Beyond T2 with three-electron density matrices: HBSH⁺, (6e, 6o)

The model geometry is planar Cs, with these bond lengths in Å: B–S 1.68; B–H1 1.19; S–H2 1.37. Angles: S–B–H1 180°, H2–S–B 88°. H is the Coulomb Hamiltonian of 6 electrons in the 6 natural orbitals of a ¹A′ CASSCF/cc-pVDZ solution, with 8 inner orbitals (7 a′, 1 a″) kept full. This finite model is defined by its integrals in double precision, and its lower bounds say nothing about the continuum.

Orbitals (Cs labels; main atomic weights; outer means beyond the valence shells):
1 (a′): σ(S–H2); S 3p 54%, H2 1s 25%
2 (a″): π(B–S); S 3p 78%, B 2p 21%
3 (a′): on S; S 3p 64%, S 3s 19%
4 (a″): π*(B–S); B 2p 56%, S 3p 18%, non-valence 26%
5 (a′): σ*(B–S); S 3p 32%, B 2p 18%, B 2s 16%, non-valence 18%
6 (a′): partly outer

The determinant Φ with occupations |222000⟩ lies at −423.0719 hartree. E is H's lowest singlet eigenvalue, in millihartree (mEh) from there, and −E will be called the correlation energy. How much of the gap that the two-electron conditions leave do the four three-electron conditions close, and which of them matter?

Energy bounds are rounded outwards (lower ones down, upper ones up). The gaps and percentages that follow come from the printed numbers.

⟨H⟩ is linear in the one- and two-electron density matrices (the moments), so its minimum under conditions that every state obeys is a lower bound, here certified in interval arithmetic. The minimizing moments are called the optimum. With annihilators a, occupations n = a†a and their total N, ⟨B†B⟩ ≥ 0 for any linear combination B of monomials aa (D), a†a† (Q) or a†a (G). For aaa (T1) or a†aa (T2), the three-electron terms cancel in ⟨B†B + BB†⟩ ≥ 0. The moments are spin-invariant, and obey the sum rules ⟨X(N − 6)⟩ = ⟨XS_z⟩ = 0 for X = 1 or a†a.

Full CI (95 ¹A′ functions) gives a state Ψ with the leading weights |222000⟩ 0.957, |211110⟩ 0.0084, |202200⟩ 0.0081, |220020⟩ 0.0054, |121011⟩ 0.0052, |112101⟩ 0.0034. Ψ proves E ≤ −60.5713 and is numerically exact, so a lower bound's gap to that is its own slack. With two-electron moments alone:
conditions | E ≥ | gap | gap over −E | seconds
DQG | −65.93 | 5.3587 | 8.8% | 0.2
DQG+T1 | −61.927 | 1.3557 | 2.2% | 0.4
DQG+T1+T2 | −60.7251 | 0.1538 | 0.25% | 1.3

T1 and T2 each ask only that a sum of two squares be positive. With three-electron moments as further unknowns, each square can be held positive alone: ⟨B†B⟩ ≥ 0 for B of type aaa (D3) and a†a†a† (Q3), which add up to T1, and a†aa (E3) and a†a†a (F3), which add up to T2. The sum rules, now also with X = a†a†aa, tie the 20 electron triples to the 15 pairs. The unknowns grow from 204 to 1,579, and the new conditions are matrices of these sizes, by spatial symmetry.
operators | a′ | a″
D3, Q3, spin 1/2 | 36 | 34
D3, Q3, spin 3/2 | 8 | 12
E3, F3, spin 1/2 | 112 | 104
E3, F3, spin 3/2 | 44 | 46

Each line below adds some of them to DQG+T1+T2. An eigenvalue is the least value of a condition's mean square over B with coefficients of norm 1, and the last column has those below −10⁻⁵ of the conditions left out, at the optimum found. That optimum is uncertified. Its three-electron moments do not enter ⟨H⟩ and need not be unique, so one violated inequality can sometimes be mended at no cost, even where the whole condition cannot.
added | E ≥ | gap over −E | share of the DQG+T1+T2 gap closed | seconds | eigenvalues
D3 and Q3 | −60.7251 | 0.25% | 0% | 7.9 | E3 −0.0021, F3 −0.0023
E3 | −60.5876 | 0.027% | 89% | 11 | Q3 −0.00006, F3 −0.00017
F3 | −60.5830 | 0.019% | 92% | 11 | D3 −0.00005, E3 −0.00010
E3 and F3 | −60.5747 | 0.0056% | 98% | 13 | –
all four | −60.5746 | 0.0054% | 98% | 15 | –

With D3 and Q3, the optimum violates F3, for example on orbitals 1 [σ(S–H2)], 3 [on S] and 4 [π*(B–S)]. Take B₁ = a†₃↑a†₄↑a₁↓ and B₂ = a†₁↑a†₃↑a₄↓.
rounded mean of | Ψ | optimum
B₁†B₁ = n₁↓(1−n₃↑)(1−n₄↑) = n₁↓ − n₁↓n₃↑ − n₁↓n₄↑ + n₁↓n₃↑n₄↑ | 0.013366 | 0.013245
B₂†B₂ = (1−n₁↑)(1−n₃↑)n₄↓ | 0.000152 | 0.000020
B₁†B₂ = (1−n₃↑)a†₁↑a†₁↓a₄↓a₄↑ | −0.000388 | −0.000614
In the last column the cross term's size exceeds the Cauchy–Schwarz limit √(0.013245×0.000020) = 0.000515. For B = B₁ + 17B₂, ⟨B†B⟩ = 0.013245 + 289×0.000020 − 34×0.000614 = −0.001851, against 0.044102 in Ψ. T2 lets this pass, because the optimum's ⟨BB†⟩ is about 278, which makes up for it. Imposing this 2×2 block alone gains next to nothing.

The optima can be compared with Ψ. In this selection, n with no arrow counts both spins, and S is an orbital's spin.
rounded mean of | Ψ | all four | DQG+T1+T2 | DQG
n₁ | 1.983 | 1.983 | 1.983 | 1.978
n₂ | 1.969 | 1.969 | 1.969 | 1.962
n₃ | 1.960 | 1.960 | 1.960 | 1.961
n₄ | 0.037 | 0.037 | 0.038 | 0.040
n₅ | 0.030 | 0.030 | 0.031 | 0.035
n₆ | 0.021 | 0.021 | 0.021 | 0.025
a†₄↑a†₄↓a₂↓a₂↑ | −0.091 | −0.091 | −0.091 | −0.097
a†₅↑a†₅↓a₃↓a₃↑ | −0.074 | −0.074 | −0.075 | −0.072
a†₆↑a†₆↓a₃↓a₃↑ | −0.058 | −0.058 | −0.058 | −0.068
S₂·S₄ | −0.009 | −0.009 | −0.009 | −0.009
S₃·S₅ | −0.009 | −0.009 | −0.009 | −0.008

So −60.5746 ≤ E ≤ −60.5713. The three-electron conditions divide the gap by about 0.1538/0.0033 = 47, for 12 times the run time.